Spin conditions in density-matrix bounds: FCS⁺ with C–S at 2.2 Å, (6e, 6o)

The model geometry is linear, with these bond lengths in Å: C–F 1.21; C–S 1.49. From there C–S is set to 2.2 Å, the pieces moving rigidly. H is the Coulomb Hamiltonian of 6 electrons in the 6 natural orbitals of a CASSCF/cc-pVDZ solution, averaged equally over ³A₁ and ¹A₁, with 12 inner orbitals (8 a₁, 2 b₁, 2 b₂) kept full. This finite model is defined by its integrals in double precision, and its lower bounds say nothing about the continuum.

Orbitals (C2v labels; main atomic weights):
1 (a₁): σ(C–S); C 2s 46%, S 3p 28%
2 (b₁), 3 (b₂): π(C–S); S 3p 84%, C 2p 15%
4 (b₁), 5 (b₂): π*(C–F, C–S); C 2p 75%, S 3p 16%
6 (a₁): σ*(C–S); S 3p 69%, C 2s 22%

The determinant Φ with occupations |221010⟩ and unpaired spins up lies at −534.2394 hartree. E is H's lowest triplet eigenvalue, in millihartree (mEh) from there, and −E will be called the correlation energy. How much does each way of imposing the spin tighten the lower bound, and can the bounds order the triplet and the singlet of this H?

Energy bounds are rounded outwards (lower ones down, upper ones up), unless marked ≈. The gaps and percentages that follow come from the printed numbers.

⟨H⟩ is linear in the one- and two-electron density matrices (the moments), so its minimum under conditions that every state obeys is a lower bound, here certified in interval arithmetic. The minimizing moments are called the optimum. With annihilators a, occupations n = a†a and their total N, ⟨B†B⟩ ≥ 0 for any linear combination B of monomials aa (D), a†a† (Q) or a†a (G). For aaa (T1) or a†aa (T2), the three-electron terms cancel in ⟨B†B + BB†⟩ ≥ 0. T2′ is ⟨B†B + CC†⟩ ≥ 0, where C is of type a†aa and B adds single annihilators to it.

Full CI (45 ³A₁ functions) gives a state Ψ with the leading weights |221010⟩ 0.434, |212100⟩ 0.434, |111111⟩ 0.027, |211110⟩ 0.025, |122001⟩ 0.021, |112101⟩ 0.010 and occupations 1.877, 1.471, 1.471, 0.530, 0.530, 0.120. With such a weight, Φ may lie well above the Hartree–Fock determinant, which would make relative gaps look smaller. Another triplet lies only about 13 mEh higher, so an optimum may resemble a mixture of states more than Ψ. Ψ proves E ≤ −100.77 and is numerically exact, so a lower bound's gap to that is its own slack. The lowest singlet (¹A₁, led by |222000⟩ 0.750, |211110⟩ 0.041) is at most −155.84, the lowest quintet (⁵B₁, led by |211011⟩ 0.890, |201111⟩ 0.084) is at most −57.6 and the lowest septet (⁷A₁, led by |111111⟩ 1.00) is at most 132.8.

With only ⟨X(N − 6)⟩ = 0, for X = 1 or a†a, every spin is admitted, so the singlet caps the bound at −155.84. ⟨X(S_z − 1)⟩ = 0 admits every S ≥ 1. ⟨S²⟩ = 2 on spin-averaged moments admits mixtures, such as 2/3 singlet and 1/3 quintet (2/3×0 + 1/3×6 = 2). Those trial states give 2/3×(−155.84) + 1/3×(−57.6) ≈ −123.1, which is below E and caps that bound. One can also fix ⟨S²⟩ together with any S_z of the triplet. In the top component, S_z = 1, which is Ψ's and has 4 ↑ and 2 ↓ electrons, ⟨S₋S₊⟩ = 2 − 1×2 = 0, so ⟨XS₊⟩ = 0 as well.

Lower bounds on E, with gaps over the correlation energy:
imposed | moments | DQG | DQG+T1 | DQG+T1+T2′ | seconds | ⟨S²⟩ at DQG
no spin | 120 | −179.5 (78%) | −170.9 (70%) | −162.1 (61%) | 0.03/0.05/0.2 | 0.25
S², averaged | 120 | −161.4 (60%) | −148.1 (47%) | −140.1 (39%) | 0.03/0.05/0.2 | 2.00
S_z = 1 alone | 276 | −125.3 (24%) | −115.32 (14%) | −108.49 (7.7%) | 0.06/0.1/0.6 | 2.32
S², S_z = 0 | 276 | −161.4 (60%) | −147.8 (47%) | −140.0 (39%) | 0.08/0.1/0.6 | 2.00
S², S_z = 1, S₊ | 276 | −122.9 (22%) | −114.41 (14%) | −107.39 (6.6%) | 0.08/0.1/0.7 | 2.00

The top component closes 63% of the averaged DQG gap. In a true triplet, the projection theorem gives that component's n↑, n↓ = n/2 ± 1/2 ⟨s·S⟩ for an orbital with occupation n and spin s. At the DQG optima (uncertified):
orbital | n↑, n↓ in Ψ | top component | averaged n | averaged ⟨s·S⟩ | implied n↑, n↓
1 | 0.962, 0.916 | 0.952, 0.895 | 1.855 | −0.005 | 0.925, 0.930
2 | 0.979, 0.493 | 0.953, 0.463 | 1.543 | 0.490 | 1.017, 0.527
3 | 0.979, 0.493 | 0.953, 0.463 | 1.543 | 0.490 | 1.017, 0.527
4 | 0.502, 0.028 | 0.384, 0.060 | 0.328 | 0.278 | 0.303, 0.025
5 | 0.502, 0.028 | 0.384, 0.060 | 0.328 | 0.278 | 0.303, 0.025
6 | 0.077, 0.043 | 0.374, 0.061 | 0.403 | 0.470 | 0.437, −0.034
No triplet has n₂↑ = 1.017, n₃↑ = 1.017 or n₆↓ = −0.034.

With S_z = 1 alone, the DQG optimum breaks ⟨XS₊⟩ = 0 for X = a†₆↓a₆↑.
term of XS₊ | Ψ | that optimum
a†₁↑a†₆↓a₆↑a₁↓ | −0.013 | −0.009
a†₂↑a†₆↓a₆↑a₂↓ | 0.004 | 0.035
a†₃↑a†₆↓a₆↑a₃↓ | 0.004 | 0.035
a†₄↑a†₆↓a₆↑a₄↓ | −0.009 | 0.001
a†₅↑a†₆↓a₆↑a₅↓ | −0.009 | 0.001
n₆↓ − n₆↑n₆↓ | 0.022 | 0.044
sum | −0.001 (0 before rounding) | 0.107

Even in the top component, the DQG optimum violates T1, for example on orbitals 1 [σ(C–S)] and 6 [σ*(C–S)]. Take B₁ = a₆↓a₁↓a₁↑ and B₂ = a₆↓a₆↑a₁↓ (braces are anticommutators).
rounded mean of | Ψ | DQG
{B₁†, B₁} = n₁↑n₁↓n₆↓ + (1−n₁↑)(1−n₁↓)(1−n₆↓) = 1 − n₁↑ − n₁↓ − n₆↓ + n₁↑n₁↓ + n₁↑n₆↓ + n₁↓n₆↓ | 0.009 | 0.017
{B₂†, B₂} = n₁↓n₆↑n₆↓ + (1−n₁↓)(1−n₆↑)(1−n₆↓) | 0.009 | 0.003
{B₁†, B₂} = −[n₁↓n₆↓ − (1−n₁↓)(1−n₆↓)]a†₁↑a₆↑ = (1 − n₁↓ − n₆↓)a†₁↑a₆↑ | 0.000 | −0.020
In the last column the cross term's size exceeds the Cauchy–Schwarz limit √(0.017×0.003) = 0.007. For B = B₁ + B₂, ⟨B†B + BB†⟩ = 0.017 + 0.003 − 2×0.020 = −0.020, against 0.018 in Ψ. Alone, this 2×2 block gives E ≥ −122.7, closing 0.9% of the gap.

There too, the DQG optimum violates T2, for example on orbitals 1 [σ(C–S)], 3 [π(C–S)], 5 [π*(C–F, C–S)] and 6 [σ*(C–S)]. Take B₁ = a†₅↑a₆↓a₆↑ and B₂ = a†₃↓a₆↓a₁↓.
rounded mean of | Ψ | DQG
{B₁†, B₁} = (1−n₅↑)n₆↑n₆↓ + n₅↑(1−n₆↑)(1−n₆↓) = n₅↑ − n₅↑n₆↑ − n₅↑n₆↓ + n₆↑n₆↓ | 0.4702 | 0.3410
{B₂†, B₂} = n₁↓(1−n₃↓)n₆↓ + (1−n₁↓)n₃↓(1−n₆↓) | 0.0405 | 0.0251
{B₁†, B₂} = [n₆↓ + (1−n₆↓)]a†₃↓a†₆↑a₅↑a₁↓ = a†₃↓a†₆↑a₅↑a₁↓ | 0.0948 | 0.0977
In the last column the cross term's size exceeds the Cauchy–Schwarz limit √(0.3410×0.0251) = 0.0925. For B = B₁ − 3B₂, ⟨B†B + BB†⟩ = 0.3410 + 9×0.0251 − 6×0.0977 = −0.0193, against 0.2659 in Ψ. Alone, this 2×2 block gains next to nothing.

With averaged moments, the DQG optimum violates T1, for example on orbitals 1 [σ(C–S)] and 6 [σ*(C–S)]. For B = a₆↓a₆↑a₁↑, {B†, B} = n₁↑n₆↑n₆↓ + (1−n₁↑)(1−n₆↑)(1−n₆↓) = 1 − n₁↑ − n₆↑ − n₆↓ + n₁↑n₆↑ + n₁↑n₆↓ + n₆↑n₆↓ has the mean 0.009 in the averaged Ψ, but −0.030 in that optimum.

The singlet is bounded with averaged moments and ⟨S²⟩ = 0. With the top component's bounds and the two trial energies, that encloses its height above the triplet.
conditions | singlet ≥ | at least | at most
DQG | −177.3 | −177.3 − (−100.77) = −76.53 | −155.84 − (−122.9) = −32.94
DQG+T1 | −169.64 | −169.64 − (−100.77) = −68.87 | −155.84 − (−114.41) = −41.43
DQG+T1+T2′ | −162.04 | −162.04 − (−100.77) = −61.27 | −155.84 − (−107.39) = −48.45
DQG proves that the singlet is the lower of the two in these orbitals, and the last rung pins the splitting to a width of 12.82, or 23% of the trial energies' difference.